Raising a lower bound with T1 and T2 operators, a few at a time: 6 electrons in 6 orbitals of cyclopentadienone with its O–C2 bond stretched to 1.95 Å

Cyclopentadienone (C₅H₄O, SMILES O=C1C=CC=C1, with its heavy atoms numbered from the left), with its O–C2 bond stretched from 1.20 to 1.95 Å. Bond lengths in Å: C5–C6 1.33; C2–C6 1.50. We keep 6 electrons in 6 atom-centred combinations of RHF/6-31G orbitals, and freeze the other 36. They are 1 = p(O→C2), 2 = sp(C2→O), 3 = sp(C2→C6), 4 = sp(C6→C2), 5 = px(C5), 6 = px(C6).

Let a_p and b_p remove an up and a down electron from orbital p, and E_pq = a_p†a_q + b_p†b_q. Then H = Σ h_pq E_pq + ½ Σ (pq|rs) (E_pq E_rs − δ_qr E_ps) is defined by these rounded integrals, with h_pq = h_qp and (pq|rs) = (qp|rs) = (rs|pq). Any others are set to zero. That can drop small repulsion integrals, apart from their mean field, which we add to h. With that and the rounding, this H is only a model of the active space. Energies are in millihartree.
h11 = −1442, h22 = −2455, h33 = −2618, h44 = −2487, h55 = −1623, h66 = −2200, h12 = −175, h13 = −5, h14 = −15, h23 = −152, h24 = −18, h34 = −486, h56 = −142
(11|11) = 823, (11|22) = 362, (11|33) = 265, (11|44) = 196, (11|55) = 132, (11|66) = 175, (22|22) = 723, (22|33) = 585, (22|44) = 342, (22|55) = 197, (22|66) = 281, (33|33) = 811, (33|44) = 498, (33|55) = 248, (33|66) = 378, (44|44) = 804, (44|55) = 320, (44|66) = 604, (55|55) = 606, (55|66) = 328, (66|66) = 598
(12|12) = 8, (23|23) = 51, (24|24) = 8, (26|26) = 2, (34|34) = 14, (36|36) = 6, (46|46) = 66, (56|56) = 6
(11|12) = −26, (11|13) = −6, (11|14) = −3, (11|23) = −4, (11|24) = 14, (11|34) = −4, (22|12) = 6, (22|13) = −2, (22|23) = 5, (22|24) = 27, (22|34) = −11, (22|56) = 3, (33|12) = −6, (33|13) = 11, (33|23) = 31, (33|34) = 19, (44|13) = 7, (44|14) = −5, (44|23) = 26, (44|24) = −44, (44|34) = 19, (44|56) = −19, (55|13) = 3, (55|24) = −16, (55|56) = −18, (66|13) = 5, (66|14) = −3, (66|23) = 20, (66|24) = −31, (66|34) = 3, (66|56) = −15
(12|23) = −2, (13|23) = −2, (23|24) = −7, (23|34) = 7, (24|34) = −3, (24|56) = 2, (25|46) = 2, (26|46) = −4, (35|36) = 2, (35|46) = 3, (36|46) = 7, (45|46) = −5

E₀ is the lowest energy of this finite-basis H for 6 electrons with total spin 0. ⟨H⟩ is linear in the moments γ_pq = ⟨E_pq⟩ and Γ(pq|rs) = ⟨E_pq E_rs⟩ − δ_qr γ_ps, the spin-free one- and two-electron reduced density matrices (RDMs). As H is real, we can take the state to be real, with γ_pq = γ_qp and Γ(pq|rs) = Γ(rs|pq) = Γ(qp|sr). Minimizing ⟨H⟩ over all values of the moments that meet a chosen set of necessary conditions is a semidefinite program, and gives a lower bound (the variational 2-RDM method, or bootstrap).

Our operators are the excitations E_pq, the triplet excitations M_pq = √6 b_p†a_q, the singlet pairs S_pq = b_q a_p + b_p a_q, the triplet pairs T_pq = √6 a_q a_p, the hole pairs S† and T†, and c_p = √2 a_p and c†. The square roots only clear fractions. Averaging a state over all directions of its spin leaves γ and Γ unchanged, so we always do so, for trial states too. Then γ and Γ determine the averages of our operators' products, through ⟨a_p†a_q⟩ = γ_pq/2, ⟨a_p†b_r†b_s a_q⟩ = [2Γ(pq|rs) + Γ(ps|rq)]/6 and ⟨a_p†a_r†a_s a_q⟩ = [Γ(pq|rs) − Γ(ps|rq)]/6, and the same with a and b exchanged.

The N-representability conditions that we impose are:
- Sum rules, two for the number of electrons and one for the total spin: Σ γ_pp = 6, Σ_r Γ(pq|rr) = 5γ_pq and Σ_r Γ(pr|rq) = −γ_pq.
- The square O†O has ⟨O†O⟩ ≥ 0 for every real combination O of the operators in a chosen basis, so that their moment matrix ⟨A†B⟩ is positive semidefinite. It has a block for each type of operator, and the constant 1 counts as type E. Complete blocks give the P (S, T), Q (S†, T†) and G (E, M) conditions.

For a cubic operator O, the three-body terms cancel in the anticommutator {O†, O} = O†O + OO†, which we take as its square. So ⟨{O†, O}⟩ ≥ 0 is one more condition on the same moments (Erdahl). Cubic operators in the basis get blocks of their own, with entries ⟨{A†, B}⟩. The blocks Ec and Ma hold the products E_pq c_r (spin 1/2) and M_pq a_r (spin 3/2), and if complete they give the T2 condition. Sc and Ta hold S_pq c_r (spin 1/2) and T_pq a_r (spin 3/2), and give T1. Not all are independent, as S_pq c_r + S_qr c_p + S_rp c_q = 0. As in the T2′ condition, block Ec can also take linear operators L′ and L″, through ⟨(O + L′)†(O + L′) + (O + L″)(O + L″)†⟩ ≥ 0. We still write this as ⟨{O†, O}⟩, counting L′ and L″ among O's terms and marking them, as in c1′ and c1″.

This H is small enough to diagonalize, so we do that first. To make a trial state, we take the main kets of the exact lowest state, and optimize and round their amplitudes. This trial state, which we don't normalize, gives an upper bound. In its kets, pq creates the singlet pair a_p†b_q† + a_q†b_p†, and pp creates a_p†b_p†.
ψ = 500|22 34 56⟩ + 425|22 44 56⟩ + 404|22 33 56⟩ + 386|12 34 56⟩ + 365|22 34 66⟩ + 339|12 33 56⟩ + 327|22 33 66⟩ + 303|22 34 55⟩ + 299|12 34 66⟩ + 296|22 44 66⟩ + 293|12 44 56⟩ + 292|22 44 55⟩ + 290|12 33 66⟩ + 228|22 33 55⟩ + 223|12 34 55⟩ + 217|12 44 66⟩ + 192|12 44 55⟩ + 183|12 33 55⟩ + 134|11 34 56⟩ + 130|11 33 56⟩ + 115|11 33 66⟩ + 107|11 34 66⟩ + 95|11 44 56⟩ + 75|11 34 55⟩ + 73|11 44 66⟩ + 68|11 33 55⟩ − 67|14 22 56⟩ + 60|11 44 55⟩ − 53|13 22 56⟩ − 52|14 22 66⟩ − 46|13 22 66⟩ − 37|14 22 55⟩ − 27|13 22 55⟩ + 26|22 35 46⟩ − 24|23 44 66⟩ − 22|23 44 56⟩ + 20|12 35 46⟩ + 18|11 24 56⟩ − 18|13 44 66⟩ − 17|13 44 56⟩ + 17|24 33 66⟩ + 16|11 23 56⟩ + 15|11 23 66⟩ + 15|11 24 66⟩ − 15|33 44 56⟩ + 14|14 33 66⟩ − 14|22 55 66⟩ + 12|14 23 56⟩ + 11|14 23 66⟩ − 11|33 44 55⟩ + 10|11 24 55⟩ + 9|24 33 56⟩ + 8|11 23 55⟩ − 8|12 55 66⟩ + 8|14 33 56⟩ − 8|22 33 44⟩ − 8|33 44 66⟩ + 7|11 35 46⟩ − 7|12 33 44⟩ − 7|23 44 55⟩ + 6|14 23 55⟩ − 5|13 44 55⟩ − 5|15 22 46⟩ + 3|25 36 44⟩
Its energy is U ≈ −9329.078, and its correlation energy, counted from the determinant of its most occupied natural orbitals, is 66. The orbitals hold 0.59, 1.41, 1.02, 0.97, 0.92 and 1.08 electrons, each rounded separately. By the gap we mean U minus the lower bound, and by a gain or loss a rise or fall of the lower bound. We also use E₀ to judge our progress and decide when to stop.

We start with every linear and quadratic operator in the basis. The bound is then −9332.39.

At each step we look for single operators or small groups that would rule out the current minimizer, and shortlist them, mainly by cheap estimates that use ψ. We try each candidate by solving again, and keep the one that raises the bound most per operator. Those that we show or work through are picked afterwards: the winner, and a sample that favours large gains and violations. Choices are made before rounding, and ties or very near ties are broken arbitrarily. Gains, losses and computed bounds follow from the rounded gaps, so a very small gain or loss shows as zero. Moments, matrix entries, weights and other diagnostics are each rounded from unrounded values, so they can disagree in the last digits, or show as zero when small. Numbers are computed in floating point unless they are called proved. Proved bounds are rounded outwards, and the windows between them come from the printed numbers, as do percentages. By the minimizer we mean the optimal moments, taken near their analytic centre if they aren't unique.

The dual solution is a certificate: it writes ⟨H⟩ as the bound plus nonnegative terms, such as weighted squares. A term's slack is its value in ψ, so the slacks add up to the gap and show where the bound, or ψ, falls short. In a tight certificate, an operator's square can therefore have a large weight only if the operator nearly annihilates ψ. A certificate's split into squares isn't unique, so squares that we quote in different places can come from different splits. If a square averages to −v at the minimizer, forcing it up to zero should raise the bound by about kv²/2, where k is its stiffness. A new operator often gains more than that, since it allows other squares too. One extra solve gives the stiffness of every square: 1/k = gᵀ(∇²Φ)⁻¹g, where g is the gradient of that average with respect to the independent moments, and Φ = −μ Σ log det is the interior-point solver's barrier, summed over the blocks and scalar inequalities, at the central path's point with μ = gap/200.

Step 1. The gap is 3.31. We try 12 candidates, and show 10.
Terms with most slack, taking at most one from each block: the square of E64 + 0.89 E53 − 0.87 E35 − 0.87 E46 + … with weight 21 has 0.8; the square of M33 − 0.5 M34 + 0.35 M43 + 0.29 M44 + … with weight 97 has 0.5.
(a) The minimizer has Γ(25|52) = −0.638 (−0.656 in ψ; coefficient 0 in ⟨H⟩) and Γ(22|55) = 1.320 (1.311 in ψ). For A = M25a6,
⟨{A†, A}⟩ = 3γ22 − 2Γ(22|55) − 2Γ(22|66) − Γ(25|52) − Γ(26|62) + Γ(55|66) − Γ(56|65) = −0.0032
So O = A has ⟨{O†, O}⟩ = −0.0032, against 0.0019 in ψ.
Adding M25a6 would give the enlarged matrix the lowest eigenvalue −0.0032, whose eigenvector's square has stiffness 11000, which suggests a gain of 0.06. It gains 0.05.
(b) The minimizer has Γ(16|61) = −0.303 (−0.326 in ψ; coefficient 0 in ⟨H⟩) and Γ(15|52) = −0.404 (−0.394 in ψ; coefficient 0 in ⟨H⟩). For A = T15a6 and B = T25a6,
⟨{A†, A}⟩ = 6 − 3γ11 − 3γ55 − 3γ66 + Γ(11|55) + Γ(11|66) − Γ(15|51) − Γ(16|61) + Γ(55|66) − Γ(56|65) = −0.003
⟨{A†, B}⟩ = −3γ12 + Γ(12|55) + Γ(12|66) − Γ(15|52) − Γ(16|62) = 0.009, ⟨{B†, B}⟩ = 6 − 3γ22 − 3γ55 − 3γ66 + Γ(22|55) + Γ(22|66) − Γ(25|52) − Γ(26|62) + Γ(55|66) − Γ(56|65) = 0.004
So O = A − 0.6B has ⟨{O†, O}⟩ = −0.012, against 0.0025 in ψ.
Adding T15a6 and T25a6 would give eigenvalue −0.0089 and stiffness 3100, so we expect 0.12. They gain 0.10, and separately they gain 0.07 and 0.00.
(c) The minimizer has Γ(46|64) = −0.562 (−0.542 in ψ; coefficient 66 in ⟨H⟩, counting every term with this moment) and Γ(56|65) = 0.675 (0.670 in ψ; coefficient 6 in ⟨H⟩). For A = M65a6, B = M44a5 and C = M43a6,
⟨{A†, A}⟩ = 3γ66 − Γ(55|66) − 2Γ(56|65) − 3Γ(66|66) = 0.000
⟨{A†, B}⟩ = Γ(44|66) + 2Γ(46|64) = −0.103, ⟨{B†, B}⟩ = 3γ44 − 3Γ(44|44) − Γ(44|55) − 2Γ(45|54) = 1.64
⟨{A†, C}⟩ = −Γ(34|65) − 2Γ(35|64) = −0.064, ⟨{B†, C}⟩ = Γ(34|65) − Γ(35|64) = 1.40, ⟨{C†, C}⟩ = 3γ44 − 2Γ(33|44) + Γ(33|66) − Γ(34|43) − Γ(36|63) − 2Γ(44|66) − Γ(46|64) = 1.34
So O = A + 0.2B − 0.15C has ⟨{O†, O}⟩ = −0.010, against 0.0037 in ψ.
Adding M43a6, M44a5 and M65a6 would give eigenvalue −0.0095 and stiffness 8300, so we expect 0.37. They gain 0.30, though none of them helps alone.
Gains from other candidates: E45c6 and E46c5 → 0.20; M13a4 → 0.00; M33a5 and M65a6 → 0.16; M44a5 and M65a6 → 0.19; T13a4 and T23a4 → 0.10; T15a6 → 0.07; T23a4 → 0.07.
We keep M43a6, M44a5 and M65a6.

Step 2. The gap is 3.01. We try 50 candidates, and show 4.
Gains from some candidates: M55a6 → 0.03; M61a2, M61a3 and M63a4 → 0.19; T13a4 and T23a4 → 0.14; T15a6 and T25a6 → 0.14.
A larger group can help where its members can't. So when progress is slow, we may also add many of a block's operators at once, and repeatedly drop those that the certificate needs least. Of the groups along the way that are small enough for one step (never over 14) and keep over 15% of the gain that the pruning starts with, we take the one that gains most per operator. Blocks that are hardly violated or lack fewer than four operators are left out. A dash means that the operators added gain too little to be worth pruning, or that pruning left no such group. In blocks Ec, Ma and Sc the pruning starts from only 64 of the missing operators.
block | lowest eigenvalue if complete | missing operators | gain from all | group left by pruning | its gain | per operator
Ec | −0.025 | 228 | 2.88 | E11c2, E12c1, E22c3, E23c2, E43c4, E46c5, E53c5, E55c2, E66c3, c2′, c3′, c4′, c3″, c4″ | 0.51 | 0.036
Ma | −0.019 | 87 | 2.20 | M11a3, M12a4, M13a4, M21a3, M21a4, M32a4, M33a4, M41a2, M42a4, M43a4, M54a5, M63a5, M63a6, M64a5 | 0.98 | 0.070
Sc | −0.022 | 90 | 2.34 | S11c2, S13c4, S14c3, S23c4, S24c3 | 0.43 | 0.086
Ta | −0.011 | 20 | 0.41 | T12a5, T12a6, T13a5, T13a6, T14a5, T15a6, T23a5, T24a5, T25a6, T34a6 | 0.34 | 0.034
We keep S11c2, S13c4, S14c3, S23c4 and S24c3.

Step 3. The gap is 2.576. We try 31 candidates, and show 10.
(a) The minimizer has Γ(24|42) = −0.674 (−0.681 in ψ; coefficient 8 in ⟨H⟩) and Γ(22|33) = 1.415 (1.421 in ψ). For A = T23a4,
⟨{A†, A}⟩ = 6 − 3γ22 − 3γ33 − 3γ44 + Γ(22|33) + Γ(22|44) − Γ(23|32) − Γ(24|42) + Γ(33|44) − Γ(34|43) = −0.0010
So O = A has ⟨{O†, O}⟩ = −0.0010, against 0.0019 in ψ.
Adding T23a4 would give eigenvalue −0.0010 and stiffness 13000, so we expect 0.007. It gains 0.007.
(b) The minimizer has Γ(46|64) = −0.554 (−0.542 in ψ; coefficient 66 in ⟨H⟩). For A = M65a6, B = M44a5, C = M43a6 and D = M11a5,
⟨{A†, A}⟩ = 3γ66 − Γ(55|66) − 2Γ(56|65) − 3Γ(66|66) = 0.00631
⟨{A†, B}⟩ = Γ(44|66) + 2Γ(46|64) = −0.0855, ⟨{B†, B}⟩ = 3γ44 − 3Γ(44|44) − Γ(44|55) − 2Γ(45|54) = 1.650
⟨{A†, C}⟩ = −Γ(34|65) − 2Γ(35|64) = −0.0565, ⟨{B†, C}⟩ = Γ(34|65) − Γ(35|64) = 1.408, ⟨{C†, C}⟩ = 3γ44 − 2Γ(33|44) + Γ(33|66) − Γ(34|43) − Γ(36|63) − 2Γ(44|66) − Γ(46|64) = 1.345
⟨{A†, D}⟩ = Γ(11|66) + 2Γ(16|61) = 0.037, ⟨{B†, D}⟩ = −Γ(11|44) − 2Γ(14|41) = 0.035, ⟨{C†, D}⟩ = 0, ⟨{D†, D}⟩ = 3γ11 − 3Γ(11|11) − Γ(11|55) − 2Γ(15|51) = 1.61
So O = A + 0.15B − 0.12C − 0.03D has ⟨{O†, O}⟩ = −0.0011, against 0.0024 in ψ.
Adding M11a5 would give eigenvalue −0.0011 and stiffness 19000, so we expect 0.011. It gains 0.023.
(c) The minimizer has Γ(14|41) = −0.289 (−0.281 in ψ; coefficient 0 in ⟨H⟩) and Γ(11|44) = 0.543 (0.547 in ψ). For A = S14c3, B = S13c4 and C = S11c3,
⟨{A†, A}⟩ = 4 − 2γ11 − 2γ33 − 2γ44 + Γ(11|33) + 2Γ(11|44) + 2Γ(14|41) + Γ(33|44) = 0.5476
⟨{A†, B}⟩ = −2 + γ11 + γ33 + γ44 − Γ(11|33) − Γ(11|44) − Γ(13|31) − Γ(14|41) + Γ(34|43) = 0.5597, ⟨{B†, B}⟩ = 4 − 2γ11 − 2γ33 − 2γ44 + 2Γ(11|33) + Γ(11|44) + 2Γ(13|31) + Γ(33|44) = 0.6374
⟨{A†, C}⟩ = −4γ14 + 4Γ(11|14) + 2Γ(14|33) = 0.156, ⟨{B†, C}⟩ = 2γ14 − 2Γ(11|14) + 2Γ(13|34) = −0.215, ⟨{C†, C}⟩ = 8 − 8γ11 − 4γ33 + 4Γ(11|11) + 4Γ(11|33) = 1.97
So O = A − 0.9B − 0.18C has ⟨{O†, O}⟩ = −0.0056, against 0.010 in ψ.
Adding S11c3 would give eigenvalue −0.0037 and stiffness 5600, so we expect 0.038. It gains 0.040.
Gains from other candidates: M33a6 and M63a4 → 0.047; M44a6 → 0.026; S33c2 → 0.164; S33c4, S35c6 and S66c4 → 0.144; S35c4, S44c6 and S55c6 → 0.129; S36c4 and S66c5 → 0.068; S46c3 and S66c5 → 0.077.
We keep S33c2, which takes three electrons from sp(C2→O) and sp(C2→C6). To see why S14c3 and S33c2 go together, note that S14c3|12 34 56⟩ = −0.5 S33c2|22 33 56⟩ and S14c3|14 23 56⟩ = S33c2|22 33 56⟩. In ψ, |12 34 56⟩, |14 23 56⟩ and |22 33 56⟩ have amplitudes 386, 12 and 404, so they cancel in S14c3 + 0.45 S33c2. Its square averages to 0.19 in ψ, against 0.56 for S14c3 alone. The new certificate has S33c2 in the square of S11c2 − 0.44 S24c3 − 0.42 S14c3 − 0.1 S33c2 + …, with weight 65, and its cross terms with S33c2 supply −12 of the coefficient −22 of Γ(22|34) in ⟨H⟩.

Step 4. The gap is 2.412. We try 53 candidates, and show 8.
Slack in each block or other part of the certificate, leaving out any that rounds to zero: E 1.33, M 0.34, S 0.15, S† 0.15, T 0.10, T† 0.12, Ma 0.07, Sc 0.15.
Terms with most slack: the square of E64 − 0.87 E35 − 0.85 E46 + 0.83 E53 + … with weight 15 has 0.5; the square of M33 + 0.63 M44 + 0.51 M21 + 0.32 M55 + … with weight 48 has 0.20.
The minimizer has Γ(14|41) = −0.288 (−0.281 in ψ; coefficient 0 in ⟨H⟩) and Γ(11|44) = 0.543 (0.547 in ψ). For A = S11c2, B = S14c3, C = S13c4 and D = S11c4,
⟨{A†, A}⟩ = 8 − 8γ11 − 4γ22 + 4Γ(11|11) + 4Γ(11|22) = 0.0066
⟨{A†, B}⟩ = 2Γ(14|23) = 0.0261, ⟨{B†, B}⟩ = 4 − 2γ11 − 2γ33 − 2γ44 + Γ(11|33) + 2Γ(11|44) + 2Γ(14|41) + Γ(33|44) = 0.5500
⟨{A†, C}⟩ = 2Γ(13|24) = 0.0142, ⟨{B†, C}⟩ = −2 + γ11 + γ33 + γ44 − Γ(11|33) − Γ(11|44) − Γ(13|31) − Γ(14|41) + Γ(34|43) = 0.5595, ⟨{C†, C}⟩ = 4 − 2γ11 − 2γ33 − 2γ44 + 2Γ(11|33) + Γ(11|44) + 2Γ(13|31) + Γ(33|44) = 0.6350
⟨{A†, D}⟩ = −4γ24 + 4Γ(11|24) = −0.0362, ⟨{B†, D}⟩ = 2γ13 − 2Γ(11|13) + 2Γ(14|43) = −0.1808, ⟨{C†, D}⟩ = −4γ13 + 4Γ(11|13) + 2Γ(13|44) = 0.143, ⟨{D†, D}⟩ = 8 − 8γ11 − 4γ44 + 4Γ(11|11) + 4Γ(11|44) = 1.82
So O = A − B + 0.9C − 0.15D has ⟨{O†, O}⟩ = −0.0038, against 0.010 in ψ.
Adding S11c4 would give eigenvalue −0.0028 and stiffness 6800, so we expect 0.027. It gains 0.041.
Other candidates:
add | lowest eigenvector of the enlarged matrix | eigenvalue −v | eigenvector's square in ψ | k | kv²/2 | gain
M11a5, M23a5, M33a5, M34a6, M63a4 | 0.8 M65a6 + 0.5 M44a5 + 0.3 M33a5 − 0.2 M63a4 + … | −0.0071 | 0.0057 | 5800 | 0.15 | 0.206
M21a6 | M65a6 + 0.1 M44a5 − 0.1 M43a6 + 0.019 M21a6 | −0.00049 | 0.0015 | 89000 | 0.011 | 0.019
M41a3, M43a4, M45a6, M54a6, M63a6 | 0.7 M45a6 − 0.6 M43a4 + 0.3 M54a6 + 0.3 M63a6 + … | −0.0056 | 0.0054 | 6400 | 0.10 | 0.106
S11c3 | 0.8 S14c3 − 0.6 S13c4 − 0.1 S11c2 − 0.1 S11c3 + … | −0.0041 | 0.0037 | 5400 | 0.045 | 0.045
S26c4, S33c5, S36c4, S46c3, S66c5 | 0.7 S66c5 − 0.6 S46c3 + 0.3 S36c4 − 0.1 S33c5 + … | −0.010 | 0.0055 | 6800 | 0.34 | 0.313
S33c5, S36c4, S66c5 | S66c5 − 0.1 S36c4 − 0.06 S33c5 | −0.0037 | 0.0012 | 18000 | 0.12 | 0.119
S44c3, S45c6, S46c5, S55c3, S66c4 | 0.7 S46c5 − 0.6 S44c3 + 0.3 S55c3 − 0.2 S45c6 + … | −0.010 | 0.0037 | 4900 | 0.25 | 0.324
We keep S44c3, S45c6, S46c5, S55c3 and S66c4. The new certificate has S55c3 in the square of S46c5 − 0.65 S44c3 − 0.51 S45c6 + 0.28 S55c3 + …, with weight 35.

Step 5. The gap is 2.088. We try 29 candidates, and show 9.
The off-diagonal moments that lower the minimizer's energy most, relative to ψ, are γ23 = 0.029 (0.025 in ψ; coefficient −304 in ⟨H⟩), Γ(46|64) = −0.555 (−0.542 in ψ; coefficient 66 in ⟨H⟩) and Γ(46|46) = −0.010 (−0.005 in ψ; coefficient 66 in ⟨H⟩).
The minimizer has Γ(14|41) = −0.291 (−0.281 in ψ; coefficient 0 in ⟨H⟩) and Γ(11|44) = 0.5440 (0.5467 in ψ). For A = S14c3, B = S13c4, C = S11c3 and D = S55c4,
⟨{A†, A}⟩ = 4 − 2γ11 − 2γ33 − 2γ44 + Γ(11|33) + 2Γ(11|44) + 2Γ(14|41) + Γ(33|44) = 0.5432
⟨{A†, B}⟩ = −2 + γ11 + γ33 + γ44 − Γ(11|33) − Γ(11|44) − Γ(13|31) − Γ(14|41) + Γ(34|43) = 0.5580, ⟨{B†, B}⟩ = 4 − 2γ11 − 2γ33 − 2γ44 + 2Γ(11|33) + Γ(11|44) + 2Γ(13|31) + Γ(33|44) = 0.6388
⟨{A†, C}⟩ = −4γ14 + 4Γ(11|14) + 2Γ(14|33) = 0.157, ⟨{B†, C}⟩ = 2γ14 − 2Γ(11|14) + 2Γ(13|34) = −0.216, ⟨{C†, C}⟩ = 8 − 8γ11 − 4γ33 + 4Γ(11|11) + 4Γ(11|33) = 1.96
⟨{A†, D}⟩ = −2Γ(15|35) = −0.01, ⟨{B†, D}⟩ = 4Γ(15|35) = 0.02, ⟨{C†, D}⟩ = 0, ⟨{D†, D}⟩ = 8 − 4γ44 − 8γ55 + 4Γ(44|55) + 4Γ(55|55) = 1.41
So O = A − 0.9B − 0.2C + 0.02D has ⟨{O†, O}⟩ = −0.0065, against 0.011 in ψ.
Adding S11c3 and S55c4 would give eigenvalue −0.012 and stiffness 760, so we expect 0.055. They gain 0.106, and separately they gain 0.072 and 0.030.
Other candidates:
add | eigenvector | −v | in ψ | k | kv²/2 | gain
M11a5 | M65a6 + 0.2 M44a5 − 0.1 M43a6 − 0.03 M11a5 | −0.0014 | 0.0030 | 16000 | 0.016 | 0.030
M24a5 | M65a6 + 0.2 M44a5 − 0.1 M43a6 − 0.03 M24a5 | −0.0012 | 0.0027 | 28000 | 0.020 | 0.031
S11c3 | 0.8 S14c3 − 0.6 S13c4 − 0.1 S11c3 + 0.1 S44c3 + … | −0.0053 | 0.0042 | 5200 | 0.073 | 0.072
S11c4 | 0.6 S14c3 − 0.5 S13c4 + 0.5 S44c3 + 0.1 S11c4 + … | −0.0045 | 0.0037 | 5000 | 0.051 | 0.071
S33c1 | 0.8 S11c2 − 0.3 S14c3 − 0.3 S24c3 − 0.1 S33c1 + … | −0.00074 | 0.0023 | 37000 | 0.010 | 0.023
S66c3 | 0.7 S46c5 + 0.5 S66c3 + 0.3 S11c2 − 0.2 S24c3 + … | −0.0038 | 0.0041 | 2800 | 0.020 | 0.051
T13a4, T15a6 | 0.9 T15a6 + 0.4 T13a4 | −0.0016 | 0.0010 | 19000 | 0.024 | 0.050
T23a4, T25a6 | 0.9 T23a4 + 0.4 T25a6 | −0.0016 | 0.0010 | 19000 | 0.024 | 0.050
We keep S11c3, which takes three electrons from p(O→C2) and sp(C2→C6).

Step 6. The gap is 2.016. We try 30 candidates, and show 9.
add | eigenvector | −v | in ψ | k | kv²/2 | gain
M22a5, M43a5 | M65a6 + 0.2 M44a5 − 0.2 M43a6 + 0.03 M22a5 + … | −0.0019 | 0.0028 | 16000 | 0.029 | 0.049
M24a5 | M65a6 + 0.2 M44a5 − 0.1 M43a6 − 0.03 M24a5 | −0.0011 | 0.0026 | 33000 | 0.020 | 0.030
S11c4 | 0.5 S14c3 + 0.5 S44c3 − 0.5 S13c4 + 0.09 S11c4 + … | −0.0026 | 0.0023 | 13000 | 0.044 | 0.055
S22c4 | 0.6 S44c3 + 0.5 S14c3 − 0.4 S13c4 + 0.05 S22c4 + … | −0.0024 | 0.0024 | 16000 | 0.046 | 0.067
S23c1 | 0.6 S44c3 + 0.5 S14c3 − 0.4 S13c4 − 0.1 S23c1 + … | −0.0022 | 0.0026 | 15000 | 0.036 | 0.049
S24c1 | 0.6 S44c3 + 0.5 S14c3 − 0.4 S11c2 − 0.2 S24c1 + … | −0.0017 | 0.0024 | 22000 | 0.032 | 0.055
S55c4 | 0.6 S14c3 − 0.5 S13c4 − 0.4 S66c4 + 0.4 S55c4 + … | −0.0089 | 0.0048 | 650 | 0.026 | 0.034
S66c3 | 0.6 S46c5 + 0.5 S66c3 + 0.3 S11c2 − 0.3 S24c3 + … | −0.0037 | 0.0040 | 2800 | 0.019 | 0.047
T35a6, T45a6 | 0.8 T45a6 − 0.6 T35a6 | −0.0013 | 0.00002 | 3200 | 0.003 | 0.002
We keep S22c4, which takes three electrons from sp(C2→O) and sp(C6→C2).

Step 7. The gap is 1.949. We try 30 candidates, and show 10.
add | eigenvector | −v | in ψ | k | kv²/2 | gain
M24a5 | M65a6 + 0.2 M44a5 − 0.1 M43a6 − 0.03 M24a5 | −0.0012 | 0.0026 | 32000 | 0.023 | 0.034
S12c3 | 0.4 S24c3 − 0.4 S23c4 − 0.4 S12c3 + 0.4 S44c3 + … | −0.0040 | 0.0030 | 5000 | 0.040 | 0.082
S13c2 | 0.5 S13c2 − 0.4 S23c4 + 0.4 S24c3 + 0.4 S14c3 + … | −0.0038 | 0.0019 | 11000 | 0.079 | 0.110
S35c6, S36c5 | 0.6 S35c6 − 0.4 S46c5 − 0.4 S36c5 − 0.3 S14c3 + … | −0.0049 | 0.0013 | 2100 | 0.025 | 0.059
S44c2 | 0.5 S23c4 + 0.4 S44c2 − 0.4 S24c3 + 0.4 S14c3 + … | −0.0047 | 0.0044 | 2500 | 0.028 | 0.058
S55c2 | 0.9 S46c5 − 0.4 S45c6 + 0.2 S55c3 + 0.04 S55c2 + … | −0.0022 | 0.0018 | 19000 | 0.046 | 0.075
S55c4 | 0.5 S14c3 − 0.4 S13c4 − 0.4 S66c4 + 0.4 S55c4 + … | −0.0089 | 0.0049 | 680 | 0.027 | 0.035
S66c2 | 0.8 S46c5 − 0.5 S45c6 + 0.2 S55c3 + 0.03 S66c2 + … | −0.0015 | 0.0016 | 23000 | 0.026 | 0.044
S66c3 | 0.6 S46c5 + 0.5 S66c3 + 0.3 S44c3 + 0.3 S23c4 + … | −0.0038 | 0.0037 | 2500 | 0.018 | 0.050
T23a4, T25a6 | 0.8 T23a4 + 0.6 T25a6 | −0.00074 | 0.00072 | 51000 | 0.014 | 0.019
We keep S13c2, which takes three electrons from p(O→C2), sp(C2→O) and sp(C2→C6). Note that S13c2|12 33 56⟩ = −0.5 S22c4|22 34 56⟩. These kets have amplitudes 339 and 500 in ψ, so they cancel in S13c2 + 0.34 S22c4. Its square averages to 0.17 in ψ, against 0.56 for S13c2 alone. The new certificate has S13c2 in the square of S14c3 + 0.96 S24c3 − 0.92 S23c4 + 0.71 S13c2 + 0.33 S22c4 + 0.27 S33c2 + …, with weight 12, and its cross terms with S13c2 supply 18 of the coefficient 22 of Γ(13|33) in ⟨H⟩.

Step 8. The gap is 1.839. We try 30 candidates, and show 10.
add | eigenvector | −v | in ψ | k | kv²/2 | gain
M24a5 | M65a6 + 0.2 M44a5 − 0.1 M43a6 − 0.03 M24a5 | −0.0014 | 0.0026 | 31000 | 0.030 | 0.045
M43a5 | M65a6 + 0.2 M44a5 − 0.1 M43a6 + 0.024 M43a5 | −0.00061 | 0.0013 | 110000 | 0.020 | 0.024
S14c2 | 0.7 S14c2 + 0.5 S11c2 + 0.3 S11c3 − 0.3 S24c3 + … | −0.0037 | 0.0019 | 6700 | 0.046 | 0.067
S16c5 | 0.9 S46c5 − 0.4 S45c6 + 0.3 S55c3 − 0.05 S16c5 + … | −0.0014 | 0.0012 | 20000 | 0.020 | 0.042
S22c1 | 0.7 S22c1 + 0.6 S44c3 − 0.3 S11c2 + 0.2 S14c3 + … | −0.0018 | 0.0010 | 16000 | 0.026 | 0.077
S22c3 | 0.8 S44c3 − 0.4 S22c3 − 0.3 S13c2 + 0.3 S11c3 + … | −0.0045 | 0.0021 | 7000 | 0.071 | 0.088
S24c1 | 0.6 S23c4 − 0.5 S24c3 + 0.4 S24c1 + 0.3 S11c2 + … | −0.0017 | 0.0018 | 16000 | 0.023 | 0.036
S55c2 | 0.8 S46c5 − 0.4 S45c6 + 0.2 S55c3 + 0.04 S55c2 + … | −0.0021 | 0.0016 | 21000 | 0.046 | 0.074
S55c2, S66c3 | 0.8 S46c5 + 0.5 S66c3 + 0.2 S23c4 − 0.2 S24c3 + … | −0.0067 | 0.0035 | 3500 | 0.079 | 0.202
S55c4 | 0.5 S14c3 − 0.4 S13c4 − 0.4 S66c4 + 0.4 S55c4 + … | −0.0074 | 0.0042 | 720 | 0.020 | 0.031
We keep S55c2 and S66c3.

Step 9. The gap is 1.637. We try 31 candidates, and show 10.
Slack by part: E 0.63, M 0.23, S 0.16, S† 0.07, T 0.02, T† 0.10, Sc 0.43.
add | eigenvector | −v | in ψ | k | kv²/2 | gain
M11a5 | M65a6 + 0.1 M44a5 − 0.1 M43a6 − 0.03 M11a5 | −0.0010 | 0.0023 | 12000 | 0.006 | 0.007
S14c2, S44c2 | 0.6 S14c2 + 0.3 S44c2 + 0.3 S14c3 − 0.3 S46c5 + … | −0.0065 | 0.0031 | 4100 | 0.087 | 0.140
S16c5 | 0.8 S11c2 − 0.4 S46c5 − 0.2 S44c3 − 0.05 S16c5 + … | −0.00029 | 0.0019 | 27000 | 0.001 | 0.006
S22c1 | 0.6 S44c3 + 0.6 S22c1 − 0.4 S11c2 + 0.2 S14c3 + … | −0.0017 | 0.0010 | 16000 | 0.023 | 0.071
S22c3 | 0.8 S44c3 − 0.4 S22c3 + 0.3 S11c3 − 0.2 S13c2 + … | −0.0049 | 0.0027 | 6400 | 0.077 | 0.087
S23c1 | 0.6 S14c3 − 0.4 S13c4 + 0.4 S23c1 − 0.3 S44c3 + … | −0.00056 | 0.0032 | 20000 | 0.003 | 0.013
S24c1 | 0.6 S23c4 − 0.5 S24c3 + 0.3 S24c1 + 0.3 S14c3 + … | −0.0015 | 0.0021 | 15000 | 0.017 | 0.024
S55c4 | 0.5 S14c3 − 0.4 S66c4 − 0.4 S13c4 + 0.4 S55c4 + … | −0.0049 | 0.0042 | 720 | 0.009 | 0.014
S56c2 | 0.6 S46c5 + 0.6 S44c3 + 0.3 S66c3 + 0.013 S56c2 + … | −0.00023 | 0.0022 | 41000 | 0.001 | 0.008
T12a3, T35a6 | 0.8 T12a3 + 0.6 T35a6 | −0.0010 | 0.00002 | 34000 | 0.017 | 0.014
We keep S22c3, which takes three electrons from sp(C2→O) and sp(C2→C6). The new certificate has S22c3 in the square of S44c3 + 0.34 S11c2 + 0.13 S24c3 + 0.12 S22c4 − 0.1 S22c3 + …, with weight 65, and its cross terms with S22c3 supply −6.1 of the coefficient −22 of Γ(22|34) in ⟨H⟩.

Step 10. The gap is 1.550. We try 31 candidates, and show 13.
Terms with most slack: the square of E55 − 0.85 E33 + 0.63 E65 + 1.11 + … with weight 95 has 0.20; the square of S44c3 − 0.67 S46c5 + 0.3 S11c2 + 0.26 S45c6 + … with weight 64 has 0.16; the square of M21 + 0.64 M44 + 0.57 M33 + 0.42 M11 + … with weight 46 has 0.10.
(a) The minimizer has Γ(13|32) = −0.4365 (−0.4399 in ψ; coefficient −4 in ⟨H⟩) and Γ(14|41) = −0.287 (−0.281 in ψ; coefficient 0 in ⟨H⟩). For A = S14c2, B = S13c2, C = S11c3 and D = S22c3,
⟨{A†, A}⟩ = 4 − 2γ11 − 2γ22 − 2γ44 + Γ(11|22) + 2Γ(11|44) + 2Γ(14|41) + Γ(22|44) = 0.4938
⟨{A†, B}⟩ = −2γ34 + 2Γ(11|34) + 2Γ(13|41) + Γ(22|34) = 0.0114, ⟨{B†, B}⟩ = 4 − 2γ11 − 2γ22 − 2γ33 + Γ(11|22) + 2Γ(11|33) + 2Γ(13|31) + Γ(22|33) = 0.5749
⟨{A†, C}⟩ = 2Γ(14|32) = −0.8684, ⟨{B†, C}⟩ = 2γ12 − 2Γ(11|12) + 2Γ(13|32) = 0.4729, ⟨{C†, C}⟩ = 8 − 8γ11 − 4γ33 + 4Γ(11|11) + 4Γ(11|33) = 1.9597
⟨{A†, D}⟩ = −2Γ(12|43) − 2Γ(13|42) = −0.7708, ⟨{B†, D}⟩ = 2γ12 − 2Γ(12|22) − 2Γ(12|33) − 2Γ(13|32) = −0.5408, ⟨{C†, D}⟩ = 4Γ(12|12) = 0.9545, ⟨{D†, D}⟩ = 8 − 8γ22 − 4γ33 + 4Γ(22|22) + 4Γ(22|33) = 1.836
So O = A − 0.9B + 0.77C − 0.24D has ⟨{O†, O}⟩ = −0.0026, against 0.010 in ψ.
Adding S14c2 would give eigenvalue −0.0054 and stiffness 5800, so we expect 0.085. It gains 0.099.
(b) The minimizer has Γ(66|66) = 0.4068 (0.4087 in ψ) and Γ(35|46) = 0.017 (0.007 in ψ; coefficient 6 in ⟨H⟩). For A = S66c5 and B = S46c3,
⟨{A†, A}⟩ = 8 − 4γ55 − 8γ66 + 4Γ(55|66) + 4Γ(66|66) = 0.0007
⟨{A†, B}⟩ = 2Γ(35|46) = 0.035, ⟨{B†, B}⟩ = 4 − 2γ33 − 2γ44 − 2γ66 + Γ(33|44) + Γ(33|66) + 2Γ(44|66) + 2Γ(46|64) = 0.50
So O = A − 0.07B has ⟨{O†, O}⟩ = −0.0018, against 0.0012 in ψ.
Adding S46c3 and S66c5 would give eigenvalue −0.0018 and stiffness 23000, so we expect 0.037. They gain 0.029, though neither helps alone.
(c) The minimizer has Γ(13|31) = −0.290 (−0.295 in ψ; coefficient 0 in ⟨H⟩) and Γ(36|63) = −0.525 (−0.533 in ψ; coefficient 6 in ⟨H⟩). For A = T12a3 and B = T35a6,
⟨{A†, A}⟩ = 6 − 3γ11 − 3γ22 − 3γ33 + Γ(11|22) + Γ(11|33) − Γ(12|21) − Γ(13|31) + Γ(22|33) − Γ(23|32) = 0.0004
⟨{A†, B}⟩ = Γ(15|26) − Γ(16|25) = −0.0020, ⟨{B†, B}⟩ = 6 − 3γ33 − 3γ55 − 3γ66 + Γ(33|55) + Γ(33|66) − Γ(35|53) − Γ(36|63) + Γ(55|66) − Γ(56|65) = 0.0019
So O = A + 0.7B has ⟨{O†, O}⟩ = −0.0015, against 0.00002 in ψ.
Adding T12a3 and T35a6 would give eigenvalue −0.0010 and stiffness 34000, so we expect 0.017. They gain 0.014, though neither helps alone.
Gains from other candidates: M11a5 → 0.006; S12c4 → 0.044; S15c6 → 0.012; S22c1 → 0.030; S24c1 → 0.026; S33c1 → 0.020; S33c4 → 0.050; S35c4 and S55c6 → 0.064; S35c6 and S36c5 → 0.051; S56c2 → 0.008.
We keep S14c2, which takes three electrons from p(O→C2), sp(C2→O) and sp(C6→C2). Note that (S14c2)†|12 33 56⟩ = −0.5 (S11c3)†|22 34 56⟩. These kets have amplitudes 339 and 500 in ψ, so they cancel in the adjoint of S14c2 + 0.34 S11c3. Its square averages to 0.14 in ψ, against 0.51 for S14c2 alone. The new certificate has S14c2 in the square of S46c5 − 0.93 S11c2 − 0.86 S14c2 − 0.49 S11c3 + …, with weight 16.

Step 11. The gap is 1.451. We try 31 candidates, and show 9.
add | eigenvector | −v | in ψ | k | kv²/2 | gain
M11a5 | M65a6 + 0.1 M44a5 − 0.1 M43a6 − 0.03 M11a5 | −0.0010 | 0.0023 | 12000 | 0.006 | 0.006
S12c4 | 0.5 S14c2 − 0.4 S23c4 + 0.4 S12c4 − 0.4 S11c2 + … | −0.0019 | 0.0012 | 27000 | 0.049 | 0.089
S16c5 | 0.7 S46c5 + 0.4 S66c3 + 0.3 S11c2 + 0.07 S16c5 + … | −0.00055 | 0.0027 | 19000 | 0.003 | 0.009
S22c1 | 0.7 S22c1 − 0.4 S11c2 + 0.3 S44c3 + 0.3 S13c2 + … | −0.0024 | 0.0011 | 10000 | 0.029 | 0.049
S25c6 | 0.5 S66c3 + 0.5 S11c2 + 0.4 S13c2 − 0.03 S25c6 + … | −0.00040 | 0.0030 | 18000 | 0.001 | 0.008
S33c4 | 0.8 S33c4 + 0.3 S66c3 − 0.3 S55c3 + 0.2 S44c3 + … | −0.0047 | 0.0024 | 4300 | 0.047 | 0.062
S44c2 | 0.4 S46c5 − 0.4 S44c2 − 0.4 S23c4 + 0.3 S24c3 + … | −0.0046 | 0.0035 | 3100 | 0.033 | 0.058
S55c1 | 0.6 S11c2 + 0.5 S66c3 + 0.4 S13c2 + 0.018 S55c1 + … | −0.00032 | 0.0030 | 13000 | 0.001 | 0.004
S66c1 | 0.6 S11c2 + 0.4 S66c3 + 0.4 S46c5 + 0.018 S66c1 + … | −0.00029 | 0.0024 | 26000 | 0.001 | 0.007
We keep S12c4, which takes three electrons from p(O→C2), sp(C2→O) and sp(C6→C2). Note that (S14c2)†|12 34 56⟩ = −0.5 (S12c4)†|12 34 56⟩ and (S14c2)†|14 23 56⟩ = (S12c4)†|12 34 56⟩. In ψ, |12 34 56⟩ and |14 23 56⟩ have amplitudes 386 and 12, so they cancel in the adjoint of S14c2 + 0.47 S12c4. Its square averages to 0.013 in ψ, against 0.51 for S14c2 alone. The new certificate has S12c4 in the square of S14c2 − 0.58 S46c5 − 0.57 S23c4 + 0.45 S12c4 − 0.23 S11c2 + …, with weight 42, and its cross terms with S12c4 supply −17 of the coefficient −30 of γ14 in ⟨H⟩.

Step 12. The gap is 1.362. We try 30 candidates, and show 6.
Gains from some candidates: M11a5 → 0.007; S23c1 → 0.018; S33c4 → 0.046; S33c6, S35c4 and S55c6 → 0.065; S35c6 and S36c5 → 0.064; S44c2 → 0.048.
We again add many operators at once and prune them. In blocks Ec, Ma and Sc the pruning starts from only 64 of the missing operators.
block | lowest eigenvalue if complete | missing operators | gain from all | group left by pruning | its gain | per operator
Ec | −0.018 | 228 | 1.233 | E22c6, E26c2, E44c6, E46c4, E53c4, E55c5, E56c5, E64c3, E66c5, c6′, c5″, c6″ | 0.042 | 0.0035
Ma | −0.013 | 87 | 0.660 | M32a4, M33a4, M34a6, M42a4, M43a4, M52a4, M61a2, M62a4, M63a4, M63a6, M64a5 | 0.078 | 0.0071
Sc | −0.014 | 71 | 0.691 | S33c4, S35c6, S36c5, S44c2 | 0.219 | 0.055
Ta | −0.0074 | 20 | 0.079 | – | – | –
We keep S33c4, S35c6, S36c5 and S44c2.

Step 13. The gap is 1.143. We try 25 candidates, and show 4.
Terms with most slack: the square of E66 + 0.89 E44 + 0.77 E33 − 3.02 + … with weight 111 has 0.15; the square of S14c2 − 0.84 S23c4 + 0.69 S24c3 + 0.67 S13c2 + … with weight 24 has 0.14.
Gains from some candidates: M11a5 → 0.001; M11a5 and M33a6 → 0.004; S11c4 → 0.043; S26c5 → 0.037.
We again add many operators at once and prune them. In blocks Ec, Ma and Sc the pruning starts from only 64 of the missing operators.
block | lowest eigenvalue if complete | missing operators | gain from all | group left by pruning | its gain | per operator
Ec | −0.013 | 228 | 1.014 | – | – | –
Ma | −0.0087 | 87 | 0.466 | – | – | –
Sc | −0.010 | 67 | 0.472 | S11c4, S23c1, S44c1 | 0.107 | 0.036
Ta | −0.0034 | 20 | 0.047 | – | – | –
We keep S11c4, which takes three electrons from p(O→C2) and sp(C6→C2).

At steps 1 and 4 we also tried adding many operators at once and pruning them, but got no better small group. With 27 operators added, the bound is −9330.178 and the gap is 1.100. We stop here to keep the program small.

To judge what completing one block would gain, we can add up kv²/2 over the negative eigenvectors that it would have at the last minimizer:
block | lowest eigenvalue | Σ kv²/2 | gain
Ec | −0.013 | 1.4 | 0.971
Ma | −0.0084 | 0.37 | 0.428
Sc | −0.010 | 0.30 | 0.429
Ta | −0.0035 | 0.037 | 0.045
Completing every cubic block would leave a gap of 0.128.

To see which of the first 12 choices still matter, we take each out of the final basis in turn:
operators | gain when added | loss if removed now
M43a6, M44a5, M65a6 | 0.30 | 0.000
S11c2, S13c4, S14c3, S23c4, S24c3 | 0.43 | 0.809
S33c2 | 0.164 | 0.054
S44c3, S45c6, S46c5, S55c3, S66c4 | 0.324 | 0.596
S11c3 | 0.072 | 0.113
S22c4 | 0.067 | 0.082
S13c2 | 0.110 | 0.144
S55c2, S66c3 | 0.202 | 0.231
S22c3 | 0.087 | 0.066
S14c2 | 0.099 | 0.117
S12c4 | 0.089 | 0.054
S33c4, S35c6, S36c5, S44c2 | 0.219 | 0.224

A cheaper search takes the candidate with the highest score per operator at each step, without trying the others. Let −v be the lowest eigenvalue that the candidate's block would have at the minimizer, and s the average in ψ of that eigenvector's square. To offset the factors √6, we divide the violations in blocks Ma and Ta by 1.5 before comparing them. From the same start, each score picks up to 14 operators, and stops sooner if it finds no candidate that fits. These are its picks, and the gap after each:
By the violation v: E45c6 and E46c5 → 3.11; E25c6 and E26c5 → 3.03; E15c6 and E16c5 → 2.911; E36c6 → 2.796; E35c6 and E36c5 → 2.745; E46c6 → 2.606; E45c5 → 2.589; E35c5 → 2.553; S46c3 and S66c5 → 2.517.
By the relative violation v/(v + s): T12a4 → 3.31; T12a3 → 3.31; T15a6 → 3.23; T23a4 → 3.19; T25a6 → 3.14; T13a4 → 3.13; M33a5 and M65a6 → 2.925; M34a6 → 2.861; M44a5 → 2.749; M11a5 → 2.680; M55a6 → 2.655; M14a5 → 2.613; M63a4 → 2.527.
By their product v²/(v + s): T13a4 and T23a4 → 3.21; S45c6, S46c5 and S55c3 → 2.838; S25c6 and S26c5 → 2.765; S15c6, S55c1 and S66c1 → 2.730; S35c6 and S36c5 → 2.695; S55c4 → 2.539; S16c5 → 2.509.
By the estimate kv²/2, capped at gap × v/(v + s): E45c6 and E46c5 → 3.11; E36c6 → 3.01; T13a4 and T23a4 → 2.837; E53c5 → 2.766; E25c6 and E26c5 → 2.665; E35c5 → 2.592; E26c6, E64c5 and c3′ → 2.422; T15a6 → 2.393; T45a6 → 2.362.
The search above, which also tried larger groups, and added many operators at once and pruned them, left 2.088 after 14 operators.

The sum-of-squares certificate for the conditions that we chose, rounded to rational numbers and verified in exact arithmetic, proves E₀ ≥ −9330.178. These are some of its main squares:
weight | operator | slack
388 | E44 + 0.6 E66 + 0.43 E34 − 2.2 + … | 0.14
72 | S46c5 − 0.47 S45c6 − 0.24 S14c2 + 0.16 S66c3 + … | 0.09
64 | S44c3 − 0.21 S14c2 + 0.19 S35c6 + 0.14 S22c4 + … | 0.04
49 | S14c2 − 0.43 S23c4 + 0.33 S12c4 + 0.28 S24c3 + … | 0.07
28 | S11c2 + 0.59 S23c4 − 0.56 S24c3 − 0.45 S13c2 + … | 0.06
13 | S35c6 − 0.68 S36c5 − 0.34 S13c2 + 0.33 S23c4 + … | 0.03
Note that S35c6|12 34 56⟩ = S36c5|12 34 56⟩ and S35c6|12 35 46⟩ = −2 S36c5|12 34 56⟩. In ψ, |12 34 56⟩ and |12 35 46⟩ have amplitudes 386 and 20, so they cancel in S35c6 − 0.9 S36c5. Its square averages to 0.0040 in ψ, against 0.61 for S35c6 alone.

With the trial state, we have proved −9330.178 ≤ E₀ ≤ −9329.078, a window of 1.100, or 1.7% of ψ's correlation energy. Our earlier diagonalization gave E₀ ≈ −9329.153, so the lower bound is off by 1.025 and the upper by 0.075.